Bazley's bounds for Hooke's atom

Two electrons in ℝ³ have H = ½(p₁² + p₂² + r₁² + r₂²) + V in oscillator units, with V = 1/r at distance r. In atomic units that is ω = 1. E is the lowest level with relative angular momentum 3 (a triplet) and an unexcited centre of mass.

Bounds are rounded outwards (lower ones down, upper ones up). Gaps and other percentages come from the printed numbers.

Write the state as f(r) times the free r³ exp(−r²/4). On f, H = 6 + K + V, and means ⟨…⟩ have the weight r⁸ exp(−r²/2). Here Krᵏ = k rᵏ − k(k + 7) rᵏ⁻², so Kr² = −18 + 2r² and Kr⁴ = −44r² + 4r⁴. ⟨Krᵏ⟩ = 0 and ⟨r⟩ = μ = (128/35)√(2/π) ≈ 2.917978 give ⟨r⁻¹⟩ = (1/8)μ, ⟨r²⟩ = 9, ⟨r³⟩ = 10μ, ⟨r⁴⟩ = 99, ⟨r⁵⟩ = 120μ, ⟨r⁶⟩ = 1287, ⟨r⁷⟩ = 1680μ, ⟨r⁸⟩ = 19305 and ⟨r⁹⟩ = 26880μ.

K has eigenfunctions f₀ = 1, f₁ = 1 − (1/9)r² and f₂ = 1 − (2/9)r² + (1/99)r⁴, at 0, 2 and 4, and ⟨f₁²⟩ = ⟨1 − (2/9)r² + (1/81)r⁴⟩ = 1 − 2 + 11/9 = 2/9 and ⟨f₂²⟩ = ⟨1 − (4/9)r² + (62/891)r⁴ − (4/891)r⁶ + (1/9801)r⁸⟩ = 1 − 4 + 62/9 − 52/9 + 65/33 = 8/99. If P projects on the first n, Schwarz's inequality gives Bazley's V ≥ P(PV⁻¹P)⁻¹P. K plus this smaller operator is an n × n matrix with all other levels untouched, so its levels are lower bounds. V⁻¹ = r needs
⟨f₀|r|f₀⟩ = ⟨r⟩ = μ
⟨f₀|r|f₁⟩ = ⟨r − (1/9)r³⟩ = μ − (10/9)μ = −(1/9)μ
⟨f₁|r|f₁⟩ = ⟨r − (2/9)r³ + (1/81)r⁵⟩ = μ − (20/9)μ + (40/27)μ = (7/27)μ
⟨f₀|r|f₂⟩ = ⟨r − (2/9)r³ + (1/99)r⁵⟩ = μ − (20/9)μ + (40/33)μ = −(1/99)μ
⟨f₁|r|f₂⟩ = ⟨r − (1/3)r³ + (31/891)r⁵ − (1/891)r⁷⟩ = μ − (10/3)μ + (1240/297)μ − (560/297)μ = −(13/297)μ
⟨f₂|r|f₂⟩ = ⟨r − (4/9)r³ + (62/891)r⁵ − (4/891)r⁷ + (1/9801)r⁹⟩ = μ − (40/9)μ + (2480/297)μ − (2240/297)μ + (8960/3267)μ = (347/3267)μ.
Normalized, V⁻¹ ≈ [[2.918, −0.6878, −0.1037], [−0.6878, 3.404, −0.9531], [−0.1037, −0.9531, 3.835]], which is inverted before rounding.
n = 1 gives the level 1/(μ) ≈ 0.343 < 2, so E − 6 ≥ 0.342.
For n = 2, inverting and adding K gives [[0.360, 0.073], [0.073, 2.308]], with lowest eigenvalue 1.334 − √(0.974² + 0.073²) ≈ 0.357 < 4, so E − 6 ≥ 0.357.
For n = 3, inverting and adding K gives [[0.363, 0.082, 0.030], [0.082, 2.334, 0.085], [0.030, 0.085, 4.283]], with lowest eigenvalue 0.359 < 6, so E − 6 ≥ 0.359.

From above, ⟨1/r − (1/9)r⟩ = (1/8)μ − (1/9)μ = (1/72)μ and ⟨1/r − (2/9)r + (1/81)r³⟩ = (1/8)μ − (2/9)μ + (10/81)μ = (17/648)μ give the Ritz matrix [[0.365, 0.086], [0.086, 2.344]], with lowest eigenvalue 1.3545 − √(0.9895² + 0.086²) ≈ 0.361. Here are the bounds on E − 6, with gaps relative to V's shift of this level, about 0.361.
n | lower | upper | gap
1 | 0.342 | 0.365 | 6.4%
2 | 0.3571 | 0.3611 | 1.1%
4 | 0.36014 | 0.36067 | 0.15%
8 | 0.360586 | 0.360640 | 0.015%
16 | 0.3606331 | 0.3606377 | 0.0013%
32 | 0.36063720 | 0.36063754 | 9.4×10⁻⁵%
The last step divides the gap by 0.0013/(9.4×10⁻⁵) ≈ 14 ≈ 2^3.8, and 96% of the rest is the lower bound's, measured from the middle of the final enclosure. Even functions miss the cusp f′(0)/f(0) = 1/8. Inner projections and Rayleigh–Ritz on 6 powers of r, odd ones included (20 ms), give 0.36063752578 ≤ E − 6 ≤ 0.36063752644. Altogether 6.36063752578 ≤ E ≤ 6.36063752644.